Weighted clusters for the transverse-field Ising ferromagnet on the martini lattice, J = (−1, −1), h = 1.5

Spins 1/2 with Pauli matrices X, Y, Z sit on the infinite martini lattice (a honeycomb lattice with every other site replaced by a triangle). Its 2D cell has four sites (A1 to A3, B), and B(0,−1) is B shifted by (0,−1) cells. Each cell's six bonds form two symmetry classes:
class 1, J₁ = −1: A1–A2, A1–A3, A2–A3 (making triangles)
class 2, J₂ = −1: A1–B(0,−1), A2–B(−1,0), A3–B (making three-arm stars)
H = Σ J ZᵢZⱼ − h Σ Xᵢ counts each bond once, with h = 1.5. Bound the ground-state energy per site, e.

Bounds are rounded outwards (lower ones down, upper ones up), and a tiny safety margin can shift even round values. Unless stated otherwise, gaps and percentages come from the printed numbers.

Let z₁, z₂ be the means of ⟨ZZ⟩ over each class and x(A), x(B) those of ⟨X⟩ over each letter's sites. Then e = −0.75 z₁ − 0.75 z₂ − 1.125 x(A) − 0.375 x(B). A site's X term anticommutes with its half of its bonds, of norm 1.5 at an A site and 1.5 at a B site. Their squares add, so e ≥ −(3/4)√(1.5² + 1.5²) − (1/4)√(1.5² + 1.5²) ≥ −2.1214.

Any state bounds e from above. These repeat a unit along the given cell vectors, perhaps with commuting or disjoint gates on top, so that interval arithmetic can evaluate them on the infinite lattice.
optimized unit | repeated by | e ≤
four unentangled spins | (1,0) (0,1) | −1.875 + 10⁻⁶
four spins with 6 commuting gates exp(−iθSᶻSᶻ), one a bond, in local axes | (1,0) (0,1) | −1.8873
one 16-site cluster | (2,−2) (1,1) | −1.8868
one 12-site cluster joined by three 4-site gates | (1,1) (1,−2) | −1.8898

For Anderson's cluster bound, spread one cell's total couplings, −3 for z₁, −3 for z₂, −4.5 for x(A) and −1.5 for x(B), over the matching terms in a cluster, to make an operator W. Averaged over its symmetry copies, ⟨W⟩ = 4e in the ground state, so e ≥ λ/4 for its lowest eigenvalue λ. The weights can be tuned, and other terms added with weights that cancel over equivalent places, since neither changes that average. These are five of 36 clusters tried with tuned weights, each the best trade-off of bound and simplicity in its size range, except III, picked as a weaker contrast:
I, A1 with its three neighbours and two further sites: A1, B(0,−1), A2, A3, A3(0,−1), A2(1,−1)
II, A1 with its three neighbours and four further sites: A1, B(0,−1), A2, A3, A3(0,−1), A2(1,−1), B, B(−1,0)
III, a 9-site ring: A1, A2, B(−1,0), A3(−1,0), A1(−1,0), B(−1,−1), A2(0,−1), A3(0,−1), B(0,−1)
IV, A1 with its three neighbours and six further sites: A1, B(0,−1), A2, A3, B, B(−1,0), A2(1,0), A3(−1,0), A1(0,1), A1(−1,1)
V, a class-1 triangle with its three neighbours and six further sites: A1, A2, A3, B, B(−1,0), B(0,−1), A1(0,1), A2(1,0), A3(−1,0), A3(0,−1), A1(−1,1), A2(1,−1)

The table has certified lower bounds on e, with the number of free weights in brackets. The gap is from a row's best bound to the best trial state's energy, relative to that energy's magnitude, 1.8898.
cluster | sites | bonds by class | equal weights | tuned weights | added pair terms | added three-site terms | gap | seconds
I | 6 | 3+3 | −1.9710 | −1.9162 (4) | −1.9099 (11) | −1.9096 (22) | 1.0% | 0.2
II | 8 | 3+5 | −2.0044 | −1.9025 (6) | −1.8997 (24) | −1.8995 (79) | 0.51% | 2
III | 9 | 3+6 | −1.9287 | none free | none free | none free | 2.1% | <0.1
IV | 10 | 3+7 | −2.0620 | −1.8980 (8) | −1.8943 (43) | not run | 0.24% | 2
V | 12 | 3+9 | −2.1009 | −1.8958 (2) | −1.8930 (7) | not run | 0.17% | 4
On V, tuned weights close 97% of the gap from −2.1009 and added pair terms 1.3%. The 8 sites of II beat the 9 of III by 0.0292.

Number the sites of IV from 1 to 10. Each row's terms share its weight evenly.
for | terms | equal weight | mean in a ground state of that W | tuned weight
z₁ | 1–3, 1–4 | −2 | 0.897 | −1.9
z₁ | 3–4 | −1 | 0.898 | −1.1
z₂ | 1–2 | −3/7 | 0.584 | −0.5
z₂ | 3–6, 4–5 | −6/7 | 0.672 | −1.7
z₂ | 5–7, 6–8 | −6/7 | 0.432 | −0.4
z₂ | 5–9, 6–10 | −6/7 | 0.432 | −0.4
x(A) | 1 | −9/14 | 0.339 | −1.2
x(A) | 3, 4 | −9/7 | 0.334 | −2.9
x(A) | 7, 8 | −9/7 | 0.893 | −0.2
x(A) | 9, 10 | −9/7 | 0.893 | −0.2
x(B) | 2 | −0.5 | 0.798 | −0.2
x(B) | 5, 6 | −1 | 0.648 | −1.3
Equal weights let x(A) be 0.334 on site 3 but 0.893 on the equivalent site 7. Tuning gives these two terms the weights −1.5 and −0.10, and both means become 0.577 in a mixture of the tuned W's lowest states. With these rounded weights, interval Cholesky factorization proves W ≥ −7.5945, so e ≥ −1.8987. The table's −1.8980 comes from a separate certificate, with the weights tuned to seven decimals.

That optimum still tells apart operators that the lattice makes equivalent. Added terms equalize the sets (a) and (b) in turn, each the best of up to four tried, using four of the 35 further free weights.
set | added terms | mean just before its turn | weight
(a) | Z₃Z₈, Z₄Z₇ | 0.637 | −0.23
(a) | Z₄Z₉, Z₃Z₁₀ | 0.637 | −0.23
(a) | Z₇Z₉, Z₈Z₁₀ | 0.692 | 0.46
(b) | Y₃Y₈, Y₄Y₇ | −0.020 | −0.05
(b) | Y₄Y₉, Y₃Y₁₀ | −0.020 | −0.05
(b) | Y₇Y₉, Y₈Y₁₀ | 0.036 | 0.1
The twelve earlier weights are now −1.82, −1.18, −0.41, −1.63, −0.48, −0.48, −1.12, −3.22, −0.08, −0.08, −0.19, −1.31. With this rounding, W ≥ −7.5816, so e ≥ −1.8954, a gain of 0.0033. With unrounded weights, the two steps bring 61% and 39% of the gain. The table's −1.8943 comes from a separate certificate, with all 43 free weights tuned to seven decimals.

The best lower bound is the table's entry for V with added pair terms, whose certificate isn't printed. So −1.8930 ≤ e ≤ −1.8898, which is 0.0148 to 0.0180 below the unentangled state's −1.875. Quantum Monte Carlo on 896 sites at temperature 1/10 gives an uncertified −1.8898 ± 0.0005.
uncertified mean | optimum of cluster V | best trial state | difference × coefficient in e
z₁ | 0.7049 | 0.7198 | −0.0112
z₂ | 0.6939 | 0.7117 | −0.0134
x(A) | 0.5625 | 0.5443 | 0.0205
x(B) | 0.5627 | 0.5436 | 0.0072
The last column adds up to 0.0031, which differs from cluster V's gap of 0.0032 owing to rounding.

Retuning cluster IV, without added terms, at other values of h gives these bounds, beside its uncertified means:
h | e ≥ | z₁ | z₂ | x(A) | x(B)
0 | −1.5001 | 1.00 | 1.00 | 0.00 | 0.00
0.5 | −1.5419 | 0.97 | 0.97 | 0.17 | 0.17
1 | −1.6699 | 0.88 | 0.88 | 0.35 | 0.35
2 | −2.2504 | 0.44 | 0.40 | 0.80 | 0.82
2.5 | −2.6829 | 0.30 | 0.26 | 0.90 | 0.92
3.5 | −3.6213 | 0.19 | 0.16 | 0.96 | 0.97
Used as a trial state at another h, the original ground state has energy e + (−0.75 x(A) − 0.25 x(B))(h − 1.5), which can't be below that row's bound. Since e ≤ −1.8898, h = 2 gives 0.75 x(A) + 0.25 x(B) ≤ (−2.2504 + 1.8898)/(−0.5) ≤ 0.722 and h = 1 gives 0.75 x(A) + 0.25 x(B) ≥ (−1.6699 + 1.8898)/0.5 ≥ 0.439.